The transverse-field Ising model on a 13-site fragment of the kagome lattice, at Γ = 0.5

With Pauli matrices on 13 sites, H = C − Γ Σ Xᵢ and C = Σ J ZᵢZⱼ over 18 bonds:
J = 1 on the path 6–7–…–11, 1–2, 1–4, 2–4, 3–6, 3–7, 4–8, 4–9, 5–10, 5–11, 7–12, 8–12, 9–13, 10–13
Bound the lowest energy E₀.

Bounds are rounded outwards (lower ones down, upper ones up), and the values g(b) are rounded down before they are summed. Errors come from the printed bounds.

C is least, −6, in 1458 configurations, such as {4,7,10} down, which frustrates 1–2, 3–6, 5–11, 8–9, 8–12, 9–13. So −6 − 13×0.5 = −12.5 ≤ E₀ ≤ −6.5, the energy with every X = 1. Give each site half of its bonds' energy, of size at most ½Σ|J|. Xᵢ anticommutes with that, so E₀ ≥ −8×√(0.5² + 1²) − 5×√(0.5² + 2²) ≥ −19.253. That ignores frustration. Sharing out only 0.1C, and bounding the rest by C's minimum, E₀ ≥ −0.9×6 − 8×√(0.5² + 0.1²) − 5×√(0.5² + 0.2²) ≥ −12.172.

No off-diagonal element is positive, so E₀ ≥ min Hψ/ψ over configurations, for any ψ > 0 (Barta). Take ψ = r^(C/2) with r = 0.61. If flipping site i raises C by 2bᵢ, then Hψ/ψ = Σ g(bᵢ) with g(b) = −b/2 − 0.5×0.61ᵇ, which is at least −2.07 at b = 4, −1.187 at 2, −0.5 at 0, −0.344 at −2, −1.612 at −4. The worst configuration at each value of C:
C | configurations | down spins of the worst | Hψ/ψ
−6 | 1458 | {4,7,10} | 3g(4) + 10g(0) ≥ −11.21
−2 | 2916 | {4,5,7} | 2g(4) + g(2) + 7g(0) + 3g(−2) ≥ −9.859
2 | 2430 | {4,7} | 2g(4) + 6g(0) + 4g(−2) + g(−4) ≥ −10.128
6 | 1080 | {1,7} | g(4) + g(2) + 4g(0) + 5g(−2) + 2g(−4) ≥ −10.201
10 | 270 | {7} | g(4) + 3g(0) + 6g(−2) + 3g(−4) ≥ −10.47
14 | 36 | {1} | g(2) + g(0) + 7g(−2) + 4g(−4) ≥ −10.543
18 | 2 | {} | 8g(−2) + 5g(−4) ≥ −10.812
So Barta's bound is E₀ ≥ −11.21.

The eigenvector certifies −10.47952 ≤ E₀ ≤ −10.47951. It has mean X ≈ 0.77, and weight ≈ 0.88 on the 1458 minima of C. Optimized Barta and Rayleigh bounds, with sizes counted after symmetry, and errors from that upper end relative to the 3.97951 that it gains below −6.5:
  log ψ ∝ C (1 parameter): −11.205 (18%) and −10.445 (0.87%)
  a weight per bond (9 parameters, 0.1 s): −10.920 (11%) and −10.449 (0.77%)
  + ZᵢZⱼ at distance 2 (16 parameters, 0.3 s): −10.655 (4.4%) and −10.4738 (0.14%)
  + all ZᵢZⱼ (27 parameters, 0.1 s): −10.635 (3.9%) and −10.4753 (0.11%)
  + any function of each bᵢ (33 parameters, 0.7 s): −10.522 (1.1%) and −10.4789 (0.015%)
Minimizing ⟨H⟩ subject only to ⟨O†O⟩ ≥ 0 needs no enumeration. It gives −11.377 (23%; 87 moments) with O spanned by 1 and single Paulis, −11.062 (15%; 195 moments) with bond ZZ too and −10.490 (0.26%; 1173 moments, 1 s) with all bond strings.

The two simple lower bounds at other fields, each retuned, with wC shared out among the sites and the rest bounded by C's minimum:
Γ | w | anticommutation ≥ | r | Barta ≥ | E₀ ≤
0.25 | 0.05 | −9.09 | 0.51 | −8.56 | −8.09
1 | 0.25 | −18.34 | 0.715 | −16.79 | −15.85
3 | 0.7 | −43.00 | 0.8643 | −41.03 | −40.27
10 | 1 | −131.39 | 0.953 | −130.75 | −130.42